Local energies for the Bose–Hubbard model on a tree of six sites

The bonds ⟨ij⟩ are 1–2, 2–3, 3–4, 3–5, 3–6. N bosons have H = −Σ t(bᵢ†bⱼ + bⱼ†bᵢ) + Σ U nᵢ(nᵢ − 1)/2. Enclose the lowest eigenvalue E₀ for
  (a) N = 2; t = 2; U = −1
  (b) N = 2; t = 3; U = 4

Bounds are rounded outwards (lower ones down, upper ones up). Percentages come from the rounded numbers as printed.

(a) Use the symmetric wavefunction ψ of the N positions, labelled by the sites' occupations. A hop from a site with n bosons then carries a factor n. No off-diagonal element is positive, so by Perron–Frobenius some ground state is nonnegative and has every symmetry. Up to the site permutations (4 5 6) and (4 5), the amplitudes (with their weights) are ψ₁ on 200000 (1), ψ₂ on 110000 (2), ψ₃ on 101000 (2), ψ₄ on 100100 (6), ψ₅ on 020000 (1), ψ₆ on 011000 (2), ψ₇ on 010100 (6), ψ₈ on 002000 (1), ψ₉ on 001100 (6), ψ₁₀ on 000200 (3), ψ₁₁ on 000110 (6). The weight w counts the configurations that share an amplitude, times N!/Π nᵢ!. H is symmetric for the squared norm Σ wψ², and ⟨H⟩ = Σ wψ(Hψ)/Σ wψ². On the amplitudes, H acts as
  (Hψ)₁ = −ψ₁ − 4ψ₂
  (Hψ)₂ = −2ψ₁ − 2ψ₃ − 2ψ₅
  (Hψ)₃ = −2ψ₂ − 6ψ₄ − 2ψ₆
  (Hψ)₄ = −2ψ₃ − 2ψ₇
  (Hψ)₅ = −4ψ₂ − ψ₅ − 4ψ₆
  (Hψ)₆ = −2ψ₃ − 2ψ₅ − 6ψ₇ − 2ψ₈
  (Hψ)₇ = −2ψ₄ − 2ψ₆ − 2ψ₉
  (Hψ)₈ = −4ψ₆ − ψ₈ − 12ψ₉
  (Hψ)₉ = −2ψ₇ − 2ψ₈ − 2ψ₁₀ − 4ψ₁₁
  (Hψ)₁₀ = −4ψ₉ − ψ₁₀
  (Hψ)₁₁ = −4ψ₉
The row sums are −5, −6, −10, −4, −9, −12, −6, −17, −10, −5, −4, so E₀ ≥ −17 (Gershgorin).

For any positive ψ, the lowest level is a weighted average of the entry-by-entry ratios Hψ/ψ, as the overlap of ψ with that nonnegative ground state shows. So the least ratio is a lower bound (Barta), while ⟨H⟩ is an upper bound. ψ = (1, 2, 2, 1, 3, 4, 2, 6, 3, 2, 2) gives Hψ = (−9, −12, −18, −8, −27, −34, −16, −58, −28, −14, −12), with ratios of about −9, −6, −9, −8, −9, −8.5, −8, −9.67, −9.33, −7, −6. The least gives E₀ ≥ −29/3 ≥ −9.6667, and ⟨H⟩ = (−9 − 48 − 72 − 48 − 81 − 272 − 192 − 348 − 504 − 84 − 144)/(1 + 8 + 8 + 6 + 9 + 32 + 24 + 36 + 54 + 12 + 24) = −901/107 ≤ −8.4205.

ψ = (1, 2, 4, 2, 4, 6, 3, 9, 4, 2, 2) gives Hψ = (−9, −18, −28, −14, −36, −52, −24, −81, −36, −18, −16), with ratios of about −9, −9, −7, −7, −9, −8.67, −8, −9, −9, −9, −8. The least gives E₀ ≥ −9, and ⟨H⟩ = (−9 − 72 − 224 − 168 − 144 − 624 − 432 − 729 − 864 − 108 − 192)/(1 + 8 + 32 + 24 + 16 + 72 + 54 + 81 + 96 + 12 + 24) = −1783/210 ≤ −8.4904.

Hence −9 ≤ E₀ ≤ −8.4904, a gap of 6.8% of the trial energy's depth below the best unsymmetrized configuration (at −1). Numerically (uncertified) E₀ ≈ −8.5974, so the lower bound has 79% of the slack.

(b) Now
  (Hψ)₁ = 4ψ₁ − 6ψ₂
  (Hψ)₂ = −3ψ₁ − 3ψ₃ − 3ψ₅
  (Hψ)₃ = −3ψ₂ − 9ψ₄ − 3ψ₆
  (Hψ)₄ = −3ψ₃ − 3ψ₇
  (Hψ)₅ = −6ψ₂ + 4ψ₅ − 6ψ₆
  (Hψ)₆ = −3ψ₃ − 3ψ₅ − 9ψ₇ − 3ψ₈
  (Hψ)₇ = −3ψ₄ − 3ψ₆ − 3ψ₉
  (Hψ)₈ = −6ψ₆ + 4ψ₈ − 18ψ₉
  (Hψ)₉ = −3ψ₇ − 3ψ₈ − 3ψ₁₀ − 6ψ₁₁
  (Hψ)₁₀ = −6ψ₉ + 4ψ₁₀
  (Hψ)₁₁ = −6ψ₉
The row sums are −2, −9, −15, −6, −8, −18, −9, −20, −15, −2, −6, so E₀ ≥ −20.

ψ = (1, 2, 3, 2, 3, 5, 3, 6, 4, 2, 2) gives Hψ = (−8, −21, −39, −18, −30, −63, −33, −78, −45, −16, −24), with ratios −8, −10.5, −13, −9, −10, −12.6, −11, −13, −11.25, −8, −12. The least gives E₀ ≥ −13, and ⟨H⟩ = (−8 − 84 − 234 − 216 − 90 − 630 − 594 − 468 − 1080 − 96 − 288)/(1 + 8 + 18 + 24 + 9 + 50 + 54 + 36 + 96 + 12 + 24) = −947/83 ≤ −11.4096.

ψ = (1, 2, 4, 2, 3, 6, 3, 7, 4, 2, 2) gives Hψ = (−8, −24, −42, −21, −36, −69, −36, −80, −48, −16, −24), with ratios of about −8, −12, −10.5, −10.5, −12, −11.5, −12, −11.43, −12, −8, −12. The least gives E₀ ≥ −12, and ⟨H⟩ = (−8 − 96 − 336 − 252 − 108 − 828 − 648 − 560 − 1152 − 96 − 288)/(1 + 8 + 32 + 24 + 9 + 72 + 54 + 49 + 96 + 12 + 24) = −4372/381 ≤ −11.4750.

Hence −12 ≤ E₀ ≤ −11.4750, a gap of 4.6% of the trial energy's depth below the best unsymmetrized configuration (at 0). Numerically E₀ ≈ −11.5349, so the lower bound has 89% of the slack.